Lowest level of a quantum-well structure with 150 meV barriers

In this cross-section the outer rectangles reach to infinity. The inner columns are 3, 4 and 8 nm wide, and the inner rows, from the top, 5, 4 and 3 nm high.

  1    2    3   [4]   5
  6    7   [8]  [9] [10]
 11   12  [13] [14]  15
[16] [17] [18] [19] [20]
 21  [22]  23  [24]  25

Brackets mark the well material, with V = 0 and effective mass m = 0.067. Elsewhere V = 150 meV and m = 0.084. Bound the lowest level E of −∇·c∇ + V in the plane, where c = (38.1/m) meV·nm², and its binding energy below the continuum of the quantum wells. Then bound the probabilities of some well-occupied rectangles.

Bounds, including those on the binding energy and probabilities, are rounded outwards (lower ones down, upper ones up). Gaps, binding energies and the probabilities' ranges come from the printed bounds.

In meV and nm, c = 568.7 in the well and 453.6 outside. Motion along any one column or row costs at least that line's one-dimensional lowest level ε.

line | well widths | ε ≥
column 1, 6, 11, 16, 21 | 3 nm | 93.3
column 2, 7, 12, 17, 22 | unbounded | 0
column 3, 8, 13, 18, 23 | 12 nm | 20.8
column 4, 9, 14, 19, 24 | unbounded | 0
column 5, 10, 15, 20, 25 | 5 nm and 3 nm | 59.9
row 1, 2, 3, 4, 5 | 8 nm | 36.1
row 6, 7, 8, 9, 10 | unbounded | 0
row 11, 12, 13, 14, 15 | 12 nm | 20.8
row 16, 17, 18, 19, 20 | unbounded | 0
row 21, 22, 23, 24, 25 | 3 nm and 8 nm | 35.8

The outermost lines put the continuum's edge between 35.8590 and 35.8591. With ε as the potential along the other axis, and the smaller c throughout, the adiabatic bound is E ≥ 16.5 by columns and 18.4 by rows. Hard walls around a 12×12 nm rectangle give E ≤ 568.7×π²/72 ≤ 78.0, too high to show binding.

Hersch's method gives each shared border its own number p, and adds p∫ψ² over that border to the energy on one side and −p∫ψ² on the other, which changes nothing in total. Each rectangle then separates into intervals with these Robin coefficients at their ends (c∂ψ/∂n + pψ = 0), and E is at least the lowest rectangle's level. The table gives each interval's two coefficients and its ground state, with rounded constants and coordinates measured within the rectangle, and adds up the exact levels, each rounded down.

rectangle | x ends: ground state | y ends: ground state | level ≥
1 | (open, −212): exp(0.467x) | (−104, open): exp(−0.229y) | 150 − 99.1 − 23.9 = 27.0
2 | (212, −174): sinh(0.375x + 1.1) | (−164, open): exp(−0.362y) | 150 − 63.8 − 59.3 = 26.9
3 | (174, −198): cosh(0.438x + 1.4) | (−126, open): exp(−0.278y) | 150 − 87.2 − 35.1 = 27.7
4 | (198, 192): cos(0.240x − 0.97) | (−60, open): exp(−0.106y) | 32.7 − 6.4 = 26.3
5 | (−192, open): exp(−0.423x) | (−138, open): exp(−0.304y) | 150 − 81.3 − 42.0 = 26.7
6 | (open, −242): exp(0.534x) | (−32, 104): sin(0.111(5−y) + 0.45) | 150 − 129.2 + 5.5 = 26.3
7 | (242, −252): cosh(0.556x + 1.9) | (−10, 164): sin(0.193(5−y) + 0.49) | 150 − 140.5 + 16.9 = 26.4
8 | (252, −64): sin(0.150x + 0.33) | (−16, 126): cos(0.156y + 0.18) | 12.8 + 13.8 = 26.6
9 | (64, 102): cos(0.173x − 0.58) | (−4, 60): cos(0.127y + 0.055) | 16.9 + 9.2 = 26.1
10 | (−102, open): exp(−0.179x) | (132, 138): cos(0.281y − 0.69) | −18.3 + 44.8 = 26.5
11 | (open, −174): exp(0.384x) | (−148, 32): cosh(0.353(4−y) + 0.20) | 150 − 66.8 − 56.6 = 26.6
12 | (174, −220): cosh(0.491x + 1.0) | (−54, 10): cosh(0.175(4−y) + 0.13) | 150 − 109.6 − 14.0 = 26.4
13 | (220, −52): sin(0.165x + 0.40) | (28, 16): cos(0.137y − 0.35) | 15.5 + 10.6 = 26.1
14 | (52, 158): sin(0.182(8−x) + 0.58) | (28, 4): cos(0.116y − 0.40) | 18.8 + 7.6 = 26.4
15 | (−158, open): exp(−0.348x) | (−92, −132): cosh(0.388y − 0.58) | 150 − 55.1 − 68.4 = 26.5
16 | (open, −176): exp(0.310x) | (126, 148): cos(0.378y − 0.53) | −54.5 + 81.1 = 26.6
17 | (176, −138): sinh(0.223x + 0.91) | (130, 54): cos(0.310y − 0.63) | −28.3 + 54.8 = 26.5
18 | (138, −62): sin(0.0768x + 0.31) | (130, −28): cos(0.202y − 0.85) | 3.3 + 23.3 = 26.6
19 | (62, 140): cos(0.183x − 0.54) | (60, −28): cos(0.113y − 0.75) | 19.1 + 7.2 = 26.3
20 | (−140, open): exp(−0.246x) | (108, 92): cos(0.328y − 0.53) | −34.5 + 61.1 = 26.6
21 | (open, −200): exp(0.441x) | (open, −126): exp(0.278y) | 150 − 88.2 − 35.1 = 26.7
22 | (200, 18): cos(0.314x − 0.84) | (open, −130): exp(0.229y) | 56.0 − 29.8 = 26.2
23 | (−18, −184): cosh(0.436x − 0.091) | (open, −130): exp(0.287y) | 150 − 86.4 − 37.3 = 26.3
24 | (184, 210): sin(0.241(8−x) + 0.58) | (open, −60): exp(0.106y) | 32.9 − 6.4 = 26.5
25 | (−210, open): exp(−0.463x) | (open, −108): exp(0.238y) | 150 − 97.3 − 25.8 = 26.9

Hence E ≥ 26.1, set by rectangles 9 and 13. Subdividing tightens this. Each row below uses the optimal p on its grid for the lower bound, and Rayleigh–Ritz with piecewise biquadratic functions for the upper one. Those end in exponential tails.

parts per inner side | per open side | numbers p | lower | upper | gap/binding | time
1 | 1 | 40 | 26.43 | 28.52 | 24% | 10 ms
2 | 2 | 180 | 26.98 | 27.34 | 4.1% | 30 ms
4 | 4 | 760 | 27.119 | 27.183 | 0.74% | 80 ms
8 | 8 | 3120 | 27.160 | 27.177 | 0.20% | 0.3 s
16 | 17 | 13284 | 27.1719 | 27.1761 | 0.048% | 1.9 s

It binds by 8.6829 to 8.6872 meV (the table divides by the first), where the adiabatic bound allows 17.5 and the certificate 9.8.

Add a potential ±v where the ground state has probability P. As a trial state it gives E(±v) ≤ E ± vP, so with E ≤ 27.1761, Hersch's lower bounds on E(+v) and E(−v) confine P.

place | v | E(+v) ≥ | E(−v) ≥ | proved range of P | best trial state
9 | 2 | 27.5819 | 26.7209 | 20.2% to 22.8% | 21.5%
14 | 2 | 27.5417 | 26.7679 | 18.2% to 20.5% | 19.3%
4 | 1 | 27.2822 | 27.0295 | 10.6% to 14.7% | 12.6%
24 | 1 | 27.2743 | 27.0376 | 9.8% to 13.9% | 11.8%
the barrier | 5 | 27.4493 | 26.8607 | 5.4% to 6.4% | 5.9%